Choosing operators to bound an observable: one N–F σ bond and two lone pairs of the molecule CC(Cl)N(C)F with its N–F bond stretched to 2.55 Å

The molecule C₃H₇ClFN (SMILES CC(Cl)N(C)F, with its heavy atoms numbered from the left), with its N–F bond stretched from 1.43 to 2.55 Å. We keep 6 electrons in 4 atom-centred combinations of RHF/6-31G orbitals, and freeze the other 52. They are 1 = p(F), 2 = p′(F), 3 = p(N→F), 4 = p(F→N).

Let a_p and b_p remove an up and a down electron from orbital p, and E_pq = a_p†a_q + b_p†b_q. Then H = Σ h_pq E_pq + ½ Σ (pq|rs) (E_pq E_rs − δ_qr E_ps) is defined by these rounded integrals, with h_pq = h_qp and (pq|rs) = (qp|rs) = (rs|pq). Any others are set to zero. That can drop small repulsion integrals, apart from their mean field, which we add to h. With that and the rounding, this H is only a model of the active space. Energies are in millihartree.
h11 = −4186, h22 = −4187, h33 = −1383, h44 = −4065, h24 = −7, h34 = −23
(11|11) = 887, (11|22) = 799, (11|33) = 212, (11|44) = 771, (22|22) = 888, (22|33) = 212, (22|44) = 771, (33|33) = 684, (33|44) = 234, (44|44) = 829
(12|12) = 44, (14|14) = 43, (24|24) = 43, (34|34) = 3
(11|24) = 2, (11|34) = −8, (22|24) = 2, (22|34) = −8, (33|34) = −18, (44|24) = 2, (44|34) = −8

E₀ is the lowest energy of this finite-basis H for 6 electrons with total spin 0. ⟨H⟩ is linear in the moments γ_pq = ⟨E_pq⟩ and Γ(pq|rs) = ⟨E_pq E_rs⟩ − δ_qr γ_ps, the spin-free one- and two-electron reduced density matrices (RDMs). As H is real, we can take the state to be real, with γ_pq = γ_qp and Γ(pq|rs) = Γ(rs|pq) = Γ(qp|sr). Minimizing ⟨H⟩ over all values of the moments that meet a chosen set of necessary conditions is a semidefinite program, and gives a lower bound (the variational 2-RDM method, or bootstrap).

Our operators are the excitations E_pq, the triplet excitations M_pq = √6 b_p†a_q, the singlet pairs S_pq = b_q a_p + b_p a_q, the triplet pairs T_pq = √6 a_q a_p, the hole pairs S† and T†, and c_p = √2 a_p and c†. The square roots only clear fractions. Averaging a state over all directions of its spin leaves γ and Γ unchanged, so we always do so, for trial states too. Then γ and Γ determine the averages of our operators' products. Normal ordering gives
⟨E_pq†E_rs⟩ = δ_pr γ_qs + Γ(qp|rs)
⟨M_pq†M_rs⟩ = 3δ_pr γ_qs − Γ(qp|rs) − 2Γ(qs|rp)
⟨S_pq†S_rs⟩ = Γ(pr|qs) + Γ(ps|qr)
For holes, add 2δ_pq w_rs + 2δ_rs w_pq − δ_ps w_rq − δ_rq w_ps to each Γ(pq|rs), where w = δ − γ.

The N-representability conditions that we impose are:
- Sum rules, two for the number of electrons and one for the total spin: Σ γ_pp = 6, Σ_r Γ(pq|rr) = 5γ_pq and Σ_r Γ(pr|rq) = −γ_pq.
- Box bounds: 0 ≤ γ_pp ≤ 2, 0 ≤ Γ(pp|qq) ≤ 4, and any other γ is within ±1 and Γ within ±2.
- ⟨A†A⟩ ≥ 0 for each single operator A above.
- The square O†O has ⟨O†O⟩ ≥ 0 for every real combination O of the operators in a chosen basis, so that their moment matrix ⟨A†B⟩ is positive semidefinite. It has a block for each type of operator, and the constant 1 counts as type E. Complete blocks give the P (S, T), Q (S†, T†) and G (E, M) conditions. With only two holes, Q alone would already be exact.

This H is small enough to diagonalize, so we do that first. To make a trial state, we take the main kets of the exact lowest state, and optimize and round their amplitudes. This trial state, which we don't normalize, gives an upper bound. In its kets, pq creates the singlet pair a_p†b_q† + a_q†b_p†, and pp creates a_p†b_p†.
ψ = 20|11 22 34⟩ + 19|11 22 44⟩ + 3|11 22 33⟩
Its energy is U ≈ −13298.485. The orbitals hold 2.00, 2.00, 0.70 and 1.30 electrons. By the gap we mean U minus the lower bound, and by a gain or loss a rise or fall of the lower bound. We also solve with complete blocks beforehand, and use that bound and E₀ to judge our progress and decide when to stop.

We want to bound X = 0.5Γ(33|33) in the lowest state with this number and spin. It is the probability that orbital 3 holds two electrons, and is 0.0077 in ψ. That lowest state has ⟨H⟩ ≤ U, so we add that to the conditions, and find the least and the greatest X that they allow. We start from 21 operators, add 3 by a greedy search for the energy's bound, and drop 17 that add little to it. That gives this basis:
Block M: M11, M34, M43, M44
Block S†: S11†, S22†, S44†

We first find the interval that complete blocks allow, so that we can stop if ours gets nearly as narrow. At each step we look for single operators or groups of up to three that would rule out the solution at either end, and shortlist them by cheap estimates that use ψ. We try each candidate by solving for both ends again, and keep the one that narrows the interval most per operator. Those that we show or work through are picked afterwards: the winner, the best for each end and for the energy, and a sample that favours the better ones. We give each with the lowest eigenvalue that its block would have at each end's solution, and with what it would gain for the energy's own lower bound. The ends are rounded outwards, and their rises and falls follow from the rounded ends. Choices are made before rounding, and ties or very near ties are broken arbitrarily. Gains, losses and computed bounds follow from the rounded gaps, so a very small gain or loss shows as zero. Moments, matrix entries, weights and other diagnostics are each rounded from unrounded values, so they can disagree in the last digits, or show as zero when small. Numbers are computed in floating point unless they are called proved. Proved bounds are also rounded outwards, and the proof rounds U up. By the minimizer we mean the optimal moments, taken near their analytic centre if they aren't unique.

Step 1. Now 0.0000 ≤ X ≤ 0.0716, and the gap is 43.2. We try 15 candidates, and show 7.
The solution with the greatest X has Γ(23|42) = −2 (−0.75 in ψ; coefficient 0 in ⟨H⟩), Γ(22|34) = 0.15 (1.50 in ψ; coefficient −16 in ⟨H⟩, counting every term with this moment), γ22 = 2.00, γ33 = 0.87, Γ(22|22) = 2.00, Γ(33|44) = 0.74 and Γ(34|43) = 0.73. For O = M22 − 0.9 M43,
⟨O†O⟩ = [3γ22 − 3Γ(22|22)] + 0.81[3γ33 − 2Γ(33|44) − Γ(34|43)] + 1.8[Γ(22|34) + 2Γ(23|42)] = 0.00 + 0.32 − 6.93 = −6.61, against 0.04 in ψ.
add | eigenvalue at the least X | at the greatest | rise of the least X | fall of the greatest | gain for the energy
E24, E33 | −0.48 | −1.6 | 0.0000 | 0.0075 | 5.9
M22 | −5.1 | −5.4 | 0.0000 | 0.0364 | 31.1
M24 | −0.27 | −4.8 | 0.0000 | 0.0020 | 1.6
M24, M33 | −4.0 | −7.5 | 0.0000 | 0.0433 | 35.1
M42 | −0.20 | −2.1 | 0.0000 | 0.0012 | 1.0
S24† | −0.75 | −2.8 | 0.0000 | 0.0051 | 4.0
S34† | 0 | −0.033 | 0.0000 | 0.0000 | 0.0
We keep M22, which flips the spin in p′(F).

Step 2. Now 0.0000 ≤ X ≤ 0.0352, and the gap is 12.09. We try 13 candidates, and show 8.
The solution with the greatest X has Γ(22|24) = −1.67 (0.00 in ψ; coefficient 4 in ⟨H⟩), γ22 = 2.00, γ24 = −0.67, γ44 = 1.24, Γ(22|22) = 2.00, Γ(22|44) = 2.48 and Γ(24|42) = −1.24. For O = S22† + S24†,
⟨O†O⟩ = [4 − 4γ22 + 2Γ(22|22)] + [2 − γ22 − γ44 + Γ(22|44) + Γ(24|42)] + 2[2Γ(22|24) − 2γ24] = 0.00 + 0.00 − 4.00 = −4.00, against 0 in ψ.
add | at the least | at the greatest | rise | fall | energy
E11, E24, E33 | −2.4 | −2.6 | 0.0002 | 0.0148 | 7.98
E24, E33 | −1.5 | −1.6 | 0.0000 | 0.0106 | 5.94
E33, E42 | −1.2 | −1.2 | 0.0000 | 0.0064 | 3.89
M23 | −5.6 | −5.9 | 0.0000 | 0.0127 | 7.00
M24, M33, M42 | −9.1 | −10 | 0.0000 | 0.0070 | 3.99
M32 | −5.0 | −5.6 | 0.0000 | 0.0063 | 3.50
S24† | −2.6 | −2.8 | 0.0000 | 0.0070 | 4.00
S33† | 0 | −0.012 | 0.0000 | 0.0000 | 0.00
We keep M23, which moves an electron from p(N→F) to p′(F) and flips its spin.

Step 3. Now 0.0000 ≤ X ≤ 0.0225, and the gap is 5.09. We try 10 candidates, and show 6.
The solution with the greatest X has Γ(12|41) = 2 (0.00 in ψ; coefficient 0 in ⟨H⟩), γ11 = 2.00, γ44 = 1.27, Γ(11|11) = 2.00, Γ(11|24) = −2, Γ(22|44) = 2.54 and Γ(24|42) = −1.27. For O = M11 + M24,
⟨O†O⟩ = [3γ11 − 3Γ(11|11)] + [3γ44 − 2Γ(22|44) − Γ(24|42)] − 2[Γ(11|24) + 2Γ(12|41)] = 0.00 + 0.00 − 4.00 = −4.00, against 0 in ψ.
add | at the least | at the greatest | rise | fall | energy
E12, E14 | −1.8 | −1.8 | 0.0007 | 0.0049 | 2.20
E21, E41 | −1.7 | −1.7 | 0.0006 | 0.0044 | 1.99
M24 | −2.1 | −2.1 | 0.0006 | 0.0044 | 1.99
S24† | −0.71 | −0.69 | 0.0002 | 0.0021 | 1.00
T12†, T14† | −3.5 | −3.5 | 0.0012 | 0.0069 | 3.00
T23†, T34† | −3.5 | −3.5 | 0.0012 | 0.0069 | 3.00
We keep M24, which moves an electron from p(F→N) to p′(F) and flips its spin.

Step 4. Now 0.0006 ≤ X ≤ 0.0181, and the gap is 3.10. We try 12 candidates, and show 4.
The solution with the least X has Γ(11|24) = −2 (0.00 in ψ; coefficient 4 in ⟨H⟩), γ11 = 2, γ44 = 1.33, Γ(11|11) = 2, Γ(11|44) = 2.66, Γ(24|42) = −1.33, Γ(24|44) = 0.01 and Γ(44|44) = 0.66. For O = E24 + 0.6 E11 − 0.5 E44,
⟨O†O⟩ = [γ44 + Γ(24|42)] + 0.36[γ11 + Γ(11|11)] + 0.25[γ44 + Γ(44|44)] + 1.2Γ(11|24) − Γ(24|44) − 0.6Γ(11|44) = 0.00 + 1.44 + 0.50 − 2.40 − 0.01 − 1.60 = −2.07, against 0.36 in ψ.
add | at the least | at the greatest | rise | fall | energy
E11, E24, E44 | −1.3 | −1.3 | 0.0041 | 0.0099 | 2.98
M12, M14 | −1.5 | −1.5 | 0.0041 | 0.0099 | 2.98
S24† | −1.0 | −1.0 | 0.0041 | 0.0098 | 2.98
S33† | −0.000046 | −0.0054 | 0.0000 | 0.0000 | 0.00
We keep S24†, which puts a singlet pair into p′(F) and p(F→N).

Step 5. Now 0.00477 ≤ X ≤ 0.00822, and the gap is 0.120. We try 9 candidates, and show 7.
The solution with the least X has γ24 = −0.024 (0.000 in ψ; coefficient −14 in ⟨H⟩) and γ44 = 1.313 (1.301 in ψ). For A = S24†, B = S44† and C = S33†,
⟨A†A⟩ = 2 − γ22 − γ44 + Γ(22|44) + Γ(24|42) = 0
⟨A†B⟩ = −2γ24 + 2Γ(24|44) = 0.0001, ⟨B†B⟩ = 4 − 4γ44 + 2Γ(44|44) = 0.0191
⟨A†C⟩ = 2Γ(23|43) = −0.0060, ⟨B†C⟩ = 2Γ(34|34) = 0.1556, ⟨C†C⟩ = 4 − 4γ33 + 2Γ(33|33) = 1.27
So O = A − B + 0.13C has ⟨O†O⟩ = −0.0017, against 0.0010 in ψ.
add | at the least | at the greatest | rise | fall | energy
M32 | −0.00090 | −0.0011 | 0.00010 | 0.00016 | 0.017
S24, S34, S44 | −0.00079 | −0.00086 | 0.00006 | 0.00009 | 0.010
S23† | −0.00030 | −0.00051 | 0.00002 | 0.00006 | 0.005
S33† | −0.0012 | −0.0027 | 0.00004 | 0.00009 | 0.009
S34† | −0.0025 | −0.0040 | 0.00000 | 0.00000 | 0.000
T13†, T14† | −0.00036 | −0.00056 | 0.00002 | 0.00005 | 0.004
T23†, T24† | −0.00036 | −0.00056 | 0.00002 | 0.00005 | 0.004
We keep M32, which moves an electron from p′(F) to p(N→F) and flips its spin.

We have added 5 operators. We stop here, because little is left to gain in this way. A greedy search for the energy's bound, in which we allow larger groups, would have added the same ones.
basis | least X | greatest X | energy's gap
chosen for X | 0.0048 | 0.0081 | 0.103
complete | 0.0049 | 0.0081 | 0.099

For a proof, we bound H + fX from below with our basis, where 1/|f| is about the multiplier of the energy condition at each end. The certificates, rounded to rational numbers and verified in exact arithmetic, prove that in every state with this number and spin:
⟨H⟩ + 150X ≥ −13297.754, so ⟨H⟩ ≤ −13298.484 gives X ≥ 0.0048.
⟨H⟩ − 120X ≥ −13299.452, so ⟨H⟩ ≤ −13298.484 gives X ≤ 0.0081.
So we have proved 0.0048 ≤ X ≤ 0.0081 in the lowest state of this H with this number and spin. The exact state from our earlier diagonalization has X ≈ 0.0064.